Three pairs in 10 levels with a shell gap, with repulsive pairing

A grain has 10 twofold levels at ε₁, …, ε₁₀ = 0, 1, 2, 5, 6, 7, 8, 9, 10, 11. With b_i† creating a pair in level i and n_i = b_i†b_i = 0 or 1, H = Σ 2ε_i n_i − Σ G_ij b_i†b_j, where G_ij = −0.5 for all i and j. Bound the lowest energy E of 6 electrons that are all paired (120 states).

After allowing for any numerical error, bounds are rounded outwards (lower ones down, upper ones up). Gaps come from the printed numbers.

The best single filling of three levels gives E ≤ 6 + 1.5 = 7.5. Second-order perturbation theory lowers that by 0.5²/6 + 0.5²/8 + 0.5²/8 + 0.5²/10 + … (21 terms) ≈ 0.420, to 7.080, which the bounds below show to be under E. ⟨H⟩ is linear in the positive matrix P_ij = ⟨b_i†b_j⟩ of trace 3, and a single pair's energies are ≥ 0.29, 2.36, 4.48, 10.33, …, so E ≥ 3·0.29 = 0.87. Yang's cap of 3·8/10 = 12/5 on P's eigenvalues gives E ≥ (12/5)·0.29 + (3/5)·2.36 ≥ 2.11.

Projected BCS gives E ≤ 7.18509 and diagonalization gives E ≤ 7.18234, a gain of 0.31766 on the single filling, and gaps are shares of that. Minimizing ⟨H⟩ under more and more conditions that every state obeys (⪰ 0 marks a Gram matrix) gives lower bounds:
(1) P ⪰ 0, ⟨n_i⟩ ≤ 1 and Σ⟨n_i⟩ = 3 (55 moments, 30 ms): E ≥ 5.99999, gap 372%. This optimum has |P(1,2)| = 0.50, above √((1 − ⟨n₁⟩)(1 − ⟨n₂⟩)) = √((1 − 1.00)(1 − 1.00)), which (2) forbids.
(2) Holes, ⟨b_i b_j†⟩ ⪰ 0 (55 moments, 30 ms): E ≥ 7.18106, gap 0.40%.
(3) Positive density matrices for all 45 sets of two levels (100 moments, 0.1 s): E ≥ 7.18106, no gain to these digits.
(4) ⟨n_i n_j⟩ ⪰ 0 and Σ_j ⟨n_i n_j⟩ = 3⟨n_i⟩ (100 moments, 0.1 s): E ≥ 7.18114, gap 0.38%.
(5) The 20 matrices ⟨m b_i†b_j + (1 − m) b_j b_i†⟩ ⪰ 0, with m = n_k or 1 − n_k and i, j ≠ k (100 moments, 0.2 s): E ≥ 7.18114, no gain to these digits.
(6) Both halves of (5) separately, with Σ_(k≠i,j) ⟨n_k b_i†b_j⟩ = 2 P_ij for i ≠ j (460 moments, 0.4 s): E ≥ 7.18183, gap 0.16%.
At (5), dropping (2) gives 7.17743, (3) gives 7.18106 and (4) gives 7.18106.

Some of the moments at some of these optima (uncertified), beside the trial states':
optimum | (1) | (2) | (4) | projected BCS | diagonalization
⟨n₁⟩ | 1.00 | 0.99 | 0.99 | 0.99 | 0.99
⟨n₂⟩ | 1.00 | 0.99 | 0.99 | 0.99 | 0.99
⟨n₃⟩ | 1.00 | 0.99 | 0.99 | 0.99 | 0.99
⟨n₄⟩ | 0.00 | 0.01 | 0.01 | 0.01 | 0.01
⟨n₅⟩ | 0.00 | 0.005 | 0.005 | 0.004 | 0.005
⟨n₆⟩ | 0.00 | 0.003 | 0.003 | 0.003 | 0.003
⟨n₇⟩ | 0.00 | 0.002 | 0.002 | 0.002 | 0.002
⟨n₁₀⟩ | 0.00 | 0.001 | 0.001 | 0.001 | 0.001
P(3,1) | −0.50 | 0.01 | 0.01 | 0.01 | 0.01
P(3,2) | −0.50 | 0.01 | 0.01 | 0.01 | 0.01
P(3,4) | 0.00 | −0.06 | −0.06 | −0.05 | −0.06
P(3,5) | 0.00 | −0.05 | −0.05 | −0.04 | −0.05
P(3,10) | 0.00 | −0.02 | −0.02 | −0.02 | −0.02
P's top eigenvalue | 1.50 | 1.03 | 1.03 | 1.03 | 1.03

So E is 7.18183 to 7.18234, with the lower bound from step (6), whose own certificate isn't printed. Other sectors are bounded by separate runs of step (6) and of the trial states. With levels 3 and 4 blocked by single electrons (energy 2 + 5) and two pairs in the rest, the total is 9.83515 to 9.83518. Breaking that pair changes the energy by 2.65281 to 2.65335, against 3 without interaction. With levels 2 and 4 blocked by single electrons (energy 1 + 5) and two pairs in the rest, the total is 10.82268 to 10.82272. Breaking that pair changes the energy by 3.64034 to 3.64089, against 4 without interaction.